Ground-state phase diagram of the hard-core lattice gas on the triangular lattice

The infinite triangular lattice consists of the integer points (x, y), with metric R² = x² + xy + y². Each site has an occupation n = 0 or 1, and H = Σ V nᵢnⱼ − Σ μ nᵢ, counting each pair once, with couplings labelled by symmetry class. No two particles may form a pair of class 1, 2, 3, 4 or 5.

class | R² | example | pairs per site
1 | 1 | (0,0) to (1,0) | 3
2 | 3 | (0,0) to (1,1) | 3
3 | 4 | (0,0) to (2,0) | 3
4 | 7 | (0,0) to (2,1) | 6
5 | 9 | (0,0) to (3,0) | 3
6 | 12 | (0,0) to (2,2) | 3
7 | 13 | (0,0) to (3,1) | 6

Bound the ground-state energy per site, E₀, for all real V₆, V₇ and μ.

With spatial averages θ = ⟨n⟩ and P = ⟨nᵢnⱼ⟩, the energy per site is E = −μθ + 3V₆P₆ + 6V₇P₇. An inequality that holds in every state of a small cluster can be averaged over all the cluster's symmetry images. That makes it a linear constraint on these moments in any configuration, periodic or not. Below, a, b, c, … are the values on a cluster's sites, in order, and brackets give the classes of their pairs.

On the 4-site cluster a (0,0), b (1,0), c (2,0), d (−1,4) [ab, ac, bc excluded; bd in class 6; ad, cd in 7], the integer N = a+b+c−d has ⟨N⟩ = 2θ and ⟨N²⟩ = 4θ − 2P₆ − 4P₇, so N(N−1) ≥ 0 gives L₁ = θ − P₆ − 2P₇ ≥ 0.
On the 16-site cluster a (1,−1), b (2,−1), c (3,−1), d (0,0), e (1,0), f (2,0), g (3,0), k (−1,1), l (0,1), m (1,1), o (2,1), p (−1,2), r (0,2), s (1,2), t (2,2), u (0,3) [110 pairs excluded; bu, ck, dt, gp in 6; at, au, cp, cu, gk, kt in 7], N = a+b+c+d+e+f+g+k+l+m+o+p+r+s+t+u has ⟨N⟩ = 16θ and ⟨N²⟩ = 16θ + 8P₆ + 12P₇, so (N−1)(N−2) ≥ 0 gives L₂ = 1 − 16θ + 4P₆ + 6P₇ ≥ 0.

These, with the obvious P₆ ≥ 0 and P₇ ≥ 0, enclose a polytope with 4 vertices. As E is linear, its least value at a vertex bounds E₀ from below.

vertex | k with Lₖ = 0 | θ | P₆ | P₇ | E
I | 1 | 0 | 0 | 0 | 0
II | 1, 2 | 1/12 | 1/12 | 0 | (3V₆ − μ)/12
III | 1, 2 | 1/13 | 0 | 1/26 | (3V₇ − μ)/13
IV | 2 | 1/16 | 0 | 0 | −μ/16

Periodic structures realize these:
I: the empty lattice.
II: particles only at (0,0), with periods (2,2), (−2,4) (12-site 2√3×2√3 cell).
III: particles only where 3x − y ≡ 0 mod 13 (13-site √13×√13 cell).
IV: particles only at (0,0), with periods (4,0), (0,4) (16-site 4×4 cell).

As all 4 are realized, the bound is always exact. A realized vertex is a ground state wherever no adjacent vertex (in brackets) is lower:
I: 3V₆ ≥ μ (II), 3V₇ ≥ μ (III), μ ≤ 0 (IV).
II: μ ≥ 3V₆ (I), 36V₇ + μ ≥ 39V₆ (III), μ ≥ 12V₆ (IV).
III: μ ≥ 3V₇ (I), 39V₆ ≥ 36V₇ + μ (II), μ ≥ 16V₇ (IV).
IV: μ ≥ 0 (I), 12V₆ ≥ μ (II), 16V₇ ≥ μ (III).

The last table starts from the box in which each moment has its own range, and admits the Lₖ by cluster size. It counts the region's vertices and those that a structure realizes. The searches whose results were kept took 0.03 s, with candidate clusters and inequalities already listed.

inequalities | vertices | realized | relative volume
none | 8 | 1 | 30000
up to 4 sites | 4 | 1 | 2500
up to 16 sites | 4 | 4 | 1.00